Density-matrix conditions for an eight-site piece of the triangular lattice in the Hubbard model

The sites, with one orbital each, lie on a triangular grid:

 1   2   3
   4   5
 6   7   8

The 13 nearest-neighbour bonds are 1–2–3, 4–5, 6–7–8, 1–4, 2–4, 2–5, 3–5, 4–6, 4–7, 5–7 and 5–8. The Hamiltonian is H = −t Σ hᵢⱼ + U Σ nᵢ↑nᵢ↓, where hᵢⱼ = Σσ (c†ᵢσ cⱼσ + h.c.) hops along a bond. Here t = 1 and U = 8, so energies are in units of t.

We bound E₀, the lowest energy of this finite lattice model with seven electrons and any spin, by minimizing ⟨H⟩ under conditions that every two-electron density matrix obeys. The dual solutions are verified in interval arithmetic.

Bounds are rounded outwards (lower ones down, upper ones up). Gaps, gains and their percentages come from the printed numbers.

The one-electron levels are −3.646, −1.414, −1, 0, 1, 1.414, 1.646 and 2, so seven free electrons leave an open shell, with one in the orbital at 0. The best determinant found gives E₀ ≤ −4.403 and a Lanczos vector of spin 1/2 over 3920 determinants gives E₀ ≤ −5.949, a correlation energy of 1.546.

Averaged over spin rotations and the four permutations of the sites that preserve H, the one- and two-electron density matrices have 319 distinct entries, which fix ⟨H⟩ and are tied by ⟨Σnᵢ⟩ = 7 and ⟨c†c(Σnᵢ − 7)⟩ = 0. Condition D asks for ⟨A†A⟩ ≥ 0 for every combination A of products cc, which gives blocks of 36 singlet and 28 triplet pairs. Alone, it lets all 21 electron pairs take the ground state of two electrons with the one-body terms divided by 6. That energy is at least −1.0277 for a singlet and −0.8434 for a triplet, so E₀ ≥ 21×(−1.0277) = −21.5817. This puts 6.12 electrons in one orbital.

Q does the same for c†c†, and G for c†c less a constant, with 64 charge and 64 spin operators. T1 and T2 ask for ⟨A†A + AA†⟩ ≥ 0 with A made of ccc or of c†cc, in which three-electron terms cancel; T2 has 512 spin-½ and 224 spin-3/2 operators. Symmetry splits the blocks further.

conditions | largest block | seconds | E₀ ≥ | gap/correlation energy
DQ | 13 | 0.1 | −9.102 | 204%
DG | 18 | 0.3 | −7.214 | 82%
DQG | 18 | 0.4 | −7.145 | 77%
DQG + T1 | 43 | 0.8 | −6.565 | 40%
DQG + T2 terms within a bond | 24 | 0.3 | −7.044 | 71%
DQG + T2 terms on any two sites | 48 | 0.4 | −6.753 | 52%
DQG + T1 + T2 | 132 | 4.8 | −6.366 | 27%
DQG at Sᶻ = ½, without the spin average | 35 | 2.2 | −6.989 | 67%

The optima found violate the missing conditions by these lowest eigenvalues, for A with a unit vector of coefficients over distinct products of spin orbitals.

optimum | Q (singlet, triplet) | G (charge, spin) | T1 (spin ½, 3/2) | T2 (spin ½, 3/2)
D | −2.2, −2.2 | −2.9, −15 | −2.4, −2.4 | −15, −15
DQ | imposed | −0.41, −0.57 | −0.16, −0.12 | −0.59, −0.61
DG | −0.056, −0.0067 | imposed | −0.092, −0.050 | −0.14, −0.082
DQG | imposed | imposed | −0.073, −0.037 | −0.12, −0.070
DQG + T1 | imposed | imposed | imposed | −0.026, −0.029

A most violated T2 operator at the DQG optimum has 1%, 49% and 50% of its weight on one, two and three sites. Of the 0.779 that T1 and T2 gain together, T1 alone brings 74% and T2 within bonds 13%. Taking one block out of DQG lowers its unrounded bound by 0.831 for D's singlets, 0.420 for G's spin block, 0.102 for G's charge block, 0.069 for Q's singlets and 0.004 for D's triplets, and by under 0.001 for Q's triplets. Some of the uncertified optimal moments compare with the symmetry-averaged trial state's as follows.

moment | DQ | DQG | all five | trial state
⟨n₁⟩ | 0.891 | 0.908 | 0.918 | 0.921
⟨n₂⟩ | 0.862 | 0.845 | 0.836 | 0.829
⟨n₄⟩ | 0.856 | 0.839 | 0.827 | 0.829
⟨n₁↑n₁↓⟩ | 0.012 | 0.019 | 0.025 | 0.030
⟨n₂↑n₂↓⟩ | 0.013 | 0.027 | 0.038 | 0.043
⟨n₄↑n₄↓⟩ | 0.013 | 0.028 | 0.039 | 0.047
⟨h₁₂⟩ | 0.874 | 0.728 | 0.694 | 0.694
⟨h₁₄⟩ | 0.921 | 0.731 | 0.695 | 0.718
⟨h₂₄⟩ | 0.636 | 0.616 | 0.625 | 0.616
⟨h₄₅⟩ | 0.179 | 0.343 | 0.354 | 0.235
⟨S₁·S₂⟩ | −0.478 | −0.237 | −0.231 | −0.229
⟨S₁·S₄⟩ | −0.532 | −0.248 | −0.233 | −0.256
⟨S₂·S₄⟩ | −0.215 | −0.102 | −0.101 | −0.076
⟨S₄·S₅⟩ | 0.004 | −0.027 | −0.049 | −0.027
natural occupation 3 | 1.801 | 1.522 | 1.460 | 1.498
natural occupation 4 | 0.819 | 0.951 | 0.957 | 0.997
natural occupation 5 | 0.199 | 0.408 | 0.469 | 0.432

As the electron number N varies, the first three rungs give these lower bounds.

N | best determinant | trial spin | E₀ ≤ | DQ | DG | DQG | last gap/correlation energy
3 | −6.727 | 1/2 | −7.567 | −8.024 | −7.660 | −7.645 | 9.3%
4 | −7.077 | 0 | −8.070 | −9.017 | −8.352 | −8.329 | 26%
5 | −6.741 | 1/2 | −8.062 | −9.698 | −8.673 | −8.608 | 41%
6 | −6.033 | 0 | −7.668 | −10.006 | −8.454 | −8.371 | 43%
7 | −4.403 | 1/2 | −5.949 | −9.102 | −7.214 | −7.145 | 77%
8 | −2.225 | 0 | −3.057 | −6.186 | −4.276 | −4.149 | 131%
9 | 3.769 | 1/2 | 2.929 | 0.060 | 0.418 | 1.688 | 148%